Free energy of the spin-½ Heisenberg model in a field on the body-centred cubic lattice with two types of bond at T = 5

The infinite body-centred cubic lattice has a site at each integer (x,y,z). Sites that differ by (1,0,0), (0,1,0) or (0,0,1) share a bond of type 1, and those that differ by (1,1,1) share a bond of type 2. Each site has Pauli matrices σ = (X, Y, Z), and H is the sum of σᵢ·σⱼ over bonds of type 1, −(1/2) σᵢ·σⱼ over bonds of type 2 and −2 Zᵢ over sites. Bound f = −T ln tr e^(−H/T) per site.

Bounds are rounded outwards (lower ones down, upper ones up). Gaps and their scale Δ come from the printed numbers, and Δ is rounded up.

Cover the lattice with copies of a tile of N sites. The product of their Gibbs states gives Nf ≤ −T ln tr e^(−H_tile/T) + ⟨cut bonds⟩ (Gibbs–Bogoliubov). For a lower bound, put bonds related by H's symmetries in one class, and divide each coupling in the tile by the share of its class that the tiles keep. H is then the mean of that tiling's symmetric images, and as f is concave in H, Nf is at least the scaled tile's free energy.

The tile 1 = (0,0,0), 2 = (0,0,1), repeated by (1,0,0), (0,1,0) and (0,0,2), has these levels, with Sᶻ = ΣZᵢ/2.
total spin 0: −3
total spin 1: 1
These are without the field, which adds −4 Sᶻ.
The trace is 2e^(3/5) + e^(−1/5) + e^(−1) ≈ 4.83085, and the cut bonds add 0.36248, so f ≤ −3.7563. It lacks a class of bond, and so gives no lower bound.

The tile 1 = (0,0,−1), 2 = (0,0,0), 3 = (0,0,1), repeated by (1,0,0), (0,1,0) and (0,0,3), has these levels.
total spin 1/2: −4, 0
total spin 3/2: 2
These are without the field, which adds −4 Sᶻ.
The trace is e^(6/5) + e^(4/5) + 2e^(2/5) + 1 + e^(−2/5) + e^(−4/5) + e^(−8/5) ≈ 10.851, and the cut bonds add 0.4776, so f ≤ −3.8145.

The tile 1 = (0,0,−1), 2 = (0,1,−1), 3 = (0,0,0), 4 = (0,1,0), repeated by (1,0,0), (0,2,0) and (0,0,2), has these levels.
total spin 0: −8, 0
total spin 1: −4, 0 (×2)
total spin 2: 4
These are without the field, which adds −4 Sᶻ.
The trace is 2e^(8/5) + 4e^(4/5) + 5 + 3e^(−4/5) + e^(−8/5) + e^(−12/5) ≈ 25.45, and the cut bonds add 0.366, so f ≤ −3.9543.

The tile 1 = (0,−1,0), 2 = (0,0,0), 3 = (1,0,0), 4 = (0,0,1), 5 = (1,0,1), repeated by (5,0,0), (2,1,0) and (2,0,1), has these levels.
total spin 1/2: the characteristic polynomial has the factor 8E³ + 100E² + 230E − 333, and the levels are −8.588, −4.901, (−1 − 2√7)/2, 0.989, (−1 + 2√7)/2
total spin 3/2: (−5 − 2√3)/2, (−5 + 2√3)/2, 1/2, 9/2
total spin 5/2: 9/2
These are without the field, which adds −4 Sᶻ.
With them unrounded, the trace is e^(2.12) + e^(2.05) + e^(1.38) + e^(1.35) + e^(1.32) + … ≈ 58.27, and the cut bonds add 0.596, so f ≤ −3.9458. Scaling 1–2, 2–3, 2–4, 3–5, 4–5 by 3 and 1–5 by 5 makes the trace e^(5.54) + e^(4.74) + e^(3.88) + e^(3.46) + e^(3.08) + … ≈ 533.8, so f ≥ −6.2801.

These are the bounds from the tiles found to keep the most squared coupling, with times that leave out that search.
N | bonds kept | f ≥ | f ≤ | time
2 | 1 of 8 | – | −3.7563 | 0.01 s
3 | 2 of 12 | – | −3.8145 | 0.01 s
4 | 4 of 16 | – | −3.9543 | 0.02 s
5 | 6 of 20 | −6.2801 | −3.9458 | 0.02 s
6 | 8 of 24 | −5.9723 | −4.0083 | 0.04 s
7 | 10 of 28 | −5.7877 | −4.0480 | 0.05 s
8 | 13 of 32 | −5.5559 | −4.1235 | 0.07 s
10 | 17 of 40 | −5.5135 | −4.1197 | 0.2 s
11 | 19 of 44 | −5.4629 | −4.1325 | 0.7 s
12 | 22 of 48 | −5.3620 | −4.1741 | 3 s

Now order the sites by z, then y, then x. Give each a shield, a few earlier sites, and let h be its bonds to earlier sites plus its field. By strong subadditivity, f is at least the mean over sites of ⟨h⟩ − T[S(site and shield) − S(shield)]. Each term alone is at least −T ln λmax(R), where R is e^(−h/T) traced over the site.
(0,0,0) has the earlier neighbours (−1,0,0), (0,−1,0), (0,0,−1), (−1,−1,−1), and R spans 2.107 to 3.834. Its shield then grows by (1,−1,0), (0,1,−1).
So −5 ln(3.834) gives f ≥ −6.72. The Markov entropy decomposition instead minimizes that mean over density matrices that agree wherever their images under H's symmetries overlap, with shields grown to k sites. Its gap to the best tiling's f ≤ −4.1741 is given relative to Δ = 1.62, the most that the best lower bound lets f lie below −T ln 2.
k | unknown averages | f ≥ | gap/Δ | time
4 | 51 | −5.3843 | 75% | 0.2 s
5 | 438 | −5.1264 | 59% | 3 s
6 | 1613 | −5.0825 | 56% | 45 s

These are some uncertified averages in the density matrices that attain those bounds, with a dash where none of them holds the sites.
average | k = 4 | k = 5 | k = 6
⟨XX⟩ on (0,0,0), (1,0,0) | −0.342 | −0.323 | −0.314
⟨ZZ⟩ on (0,0,0), (1,0,0) | −0.288 | −0.277 | −0.267
⟨XX⟩ on (0,0,0), (1,1,1) | 0.244 | 0.255 | 0.247
⟨ZZ⟩ on (0,0,0), (1,1,1) | 0.203 | 0.230 | 0.222
⟨Z⟩ on (0,0,0) | 0.120 | 0.125 | 0.128
⟨ZZ⟩ on (0,0,0), (1,−1,0) | 0.294 | 0.233 | 0.219
⟨ZZ⟩ on (−1,0,0), (−1,−1,−1) | −0.359 | −0.330 | −0.308
⟨ZZ⟩ on (−1,0,0), (1,−1,0) | – | −0.352 | −0.305
⟨ZZ⟩ on (0,0,−1), (1,−1,0) | – | −0.352 | −0.305

For comparison, the high-temperature series −T ln 2 − (55/8)T⁻¹ + (57/8)T⁻² − (1169/192)T⁻³ is no bound. It is set beside the bounds on f here.
T | k = 4 ≥ | tiles ≤ | series
20 | −14.400 | −14.072 | −14.190
10 | −7.970 | −7.324 | −7.554
5 | −5.385 | −4.174 | −4.604
5/2 | −4.882 | −2.933 | −3.733
5/4 | −5.102 | −2.615 | −4.924